Keeping one direction of a positive remainder for a cosh-type well in two-dimensional hyperbolic space

(a) A particle in two-dimensional hyperbolic space of curvature −1 has H = −∇² + V with V = cosh⁴r − 6 sech⁴r (ħ²/2m = 1), where r is the distance from a fixed point. E₀ is its lowest energy. Compare V with a solvable potential, then improve that bound by the Cauchy–Schwarz inequality.
(b) As in (a), with V = 4 cosh⁴r − 6 sech⁴r.

Bounds are rounded outwards (lower ones down, upper ones up). Percentages come from the rounded numbers as printed.

(a) The ground state has no node, so work among radial states. Here ∇²ψ = ψ″ + ψ′ coth r, with weight sinh r. Put y = sech²r ∈ (0, 1], so that y′ = −2y tanh r, tanh²r = 1 − y and V = 1/y² − 6y².

With the Pöschl–Teller potential V₀ = −143y/4, H₀ has levels eₙ = 1/4 − (5 − 2n)² for n < 5/2, and a continuum from 1/4. It has φ = (sech r)^(11/2) at energy e₀ = −99/4 and a gap Δ = 16 above it. The remainder P = V − V₀ − 39/2 is nonnegative,
  y²(V − V₀ − 39/2) = 1 − 39y²/2 + 143y³/4 − 6y⁴ = (y − 2/5)²[y(619/20 − 6y) + 311/50] + 3/625 + 3y/125 ≥ 0
and dropping it gives E₀ ≥ −99/4 + 39/2 = −21/4.

Keep instead P ≥ |Pφ⟩⟨Pφ|/⟨P⟩ and H₀ ≥ e₀ + Δ(1 − |φ⟩⟨φ|). Their sum exceeds e₀ by at least the lower eigenvalue δ of a 2 × 2 matrix on the span of φ and Pφ, with trace Δ + ⟨P²⟩/⟨P⟩ and determinant Δ⟨P⟩. Averaging over the normalized φ², ⟨yⁿ⁺¹⟩/⟨yⁿ⟩ = (n + 5)/(n + 6), so ⟨1/y⁴⟩ = 5, ⟨1/y²⟩ = 5/3, ⟨1/y⟩ = 5/4, ⟨y⟩ = 5/6, ⟨y²⟩ = 5/7, ⟨y³⟩ = 5/8 and ⟨y⁴⟩ = 5/9. Then
  ⟨P⟩ = ⟨1/y² − 39/2 + 143y/4 − 6y²⟩ = 5/3 − 39/2 + 715/24 − 30/7 = 1289/168
  ⟨P²⟩ = ⟨1/y⁴ − 39/y² + 143/(2y) + 1473/4 − 5577y/4 + 24193y²/16 − 429y³ + 36y⁴⟩ = 5 − 65 + 715/8 + 1473/4 − 9295/8 + 120965/112 − 2145/8 + 20 = 7579/112
  trace = 16 + (7579/112)/(1289/168) = 63985/2578 and determinant = 2578/21
so E₀ ≥ −21/4 + δ = −21/4 + 63985/5156 − √((63985/5156)² − 2578/21) > 1.57. From above, φ itself gives E₀ ≤ −21/4 + 1289/168 = 407/168 < 2.43.

Take ψ = (1 − y/2)φ with φ = (sech r)^(11/2), so that ψ′/φ = (15y/4 − 11/2) tanh r. With the same moments,
  norm = ⟨1 − y + y²/4⟩ = 1 − 5/6 + 5/28 = 29/84
  kinetic = ⟨121/4 − 143y/2 + 885y²/16 − 225y³/16⟩ = 121/4 − 715/12 + 4425/112 − 1125/128 = 3727/2688
  potential = ⟨1/y² − 1/y + 1/4 − 6y² + 6y³ − 3y⁴/2⟩ = 5/3 − 5/4 + 1/4 − 30/7 + 15/4 − 5/6 = −59/84
and E₀ ≤ (3727/2688 − 59/84)/(29/84) = 1839/928 < 1.99.

So 1.57 ≤ E₀ ≤ 1.99, a gap of 6.1% of the zero-point energy (6.89). Numerically (uncertified) E₀ ≈ 1.890. On the same scale the lower bounds −5.25 and 1.57 miss it by 104% and 4.6%, and the upper bounds 2.43 and 1.99 by 7.8% and 1.5%. The projection recovers 96% of what dropping P lost.

(b) Put y = sech²r ∈ (0, 1], so that y′ = −2y tanh r, tanh²r = 1 − y and V = 4/y² − 6y².

With the Pöschl–Teller potential V₀ = −195y/4, H₀ has levels eₙ = 1/4 − (6 − 2n)² for n < 3, and a continuum from 1/4. It has φ = (sech r)^(13/2) at energy e₀ = −143/4 and a gap Δ = 20 above it. The remainder P = V − V₀ − 38 is nonnegative,
  y²(V − V₀ − 38) = 4 − 38y² + 195y³/4 − 6y⁴ = (y − 7/12)²[y(167/4 − 6y) + 35/4] + 4(y − 1/2)² + 13/576 + y/576 ≥ 0
and dropping it gives E₀ ≥ −143/4 + 38 = 9/4.

Averaging over the normalized φ², ⟨yⁿ⁺¹⟩/⟨yⁿ⟩ = (n + 6)/(n + 7), so ⟨1/y⁴⟩ = 3, ⟨1/y²⟩ = 3/2, ⟨1/y⟩ = 6/5, ⟨y⟩ = 6/7, ⟨y²⟩ = 3/4, ⟨y³⟩ = 2/3 and ⟨y⁴⟩ = 3/5. Then
  ⟨P⟩ = ⟨4/y² − 38 + 195y/4 − 6y²⟩ = 6 − 38 + 585/14 − 9/2 = 37/7
  ⟨P²⟩ = ⟨16/y⁴ − 304/y² + 390/y + 1396 − 3705y + 45321y²/16 − 585y³ + 36y⁴⟩ = 48 − 456 + 468 + 1396 − 22230/7 + 135963/64 − 390 + 108/5 = 81329/2240
  trace = 20 + (81329/2240)/(37/7) = 318129/11840 and determinant = 740/7
so E₀ ≥ 9/4 + δ = 9/4 + 318129/23680 − √((318129/23680)² − 740/7) > 7.037. From above, φ itself gives E₀ ≤ 9/4 + 37/7 = 211/28 < 7.536.

Take ψ = (1 − y/2)φ with φ = (sech r)^(13/2), so that ψ′/φ = (17y/4 − 13/2) tanh r. With the same moments,
  norm = ⟨1 − y + y²/4⟩ = 1 − 6/7 + 3/16 = 37/112
  kinetic = ⟨169/4 − 195y/2 + 1173y²/16 − 289y³/16⟩ = 169/4 − 585/7 + 3519/64 − 289/24 = 2179/1344
  potential = ⟨4/y² − 4/y + 1 − 6y² + 6y³ − 3y⁴/2⟩ = 6 − 24/5 + 1 − 9/2 + 4 − 9/10 = 4/5
and E₀ ≤ (2179/1344 + 4/5)/(37/112) = 16271/2220 < 7.330.

So 7.037 ≤ E₀ ≤ 7.330, a gap of 3.2% of the zero-point energy (9.27). Numerically (uncertified) E₀ ≈ 7.2699. On the same scale the lower bounds 2.250 and 7.037 miss it by 54% and 2.5%, and the upper bounds 7.536 and 7.330 by 2.9% and 0.65%. The projection recovers 95% of what dropping P lost.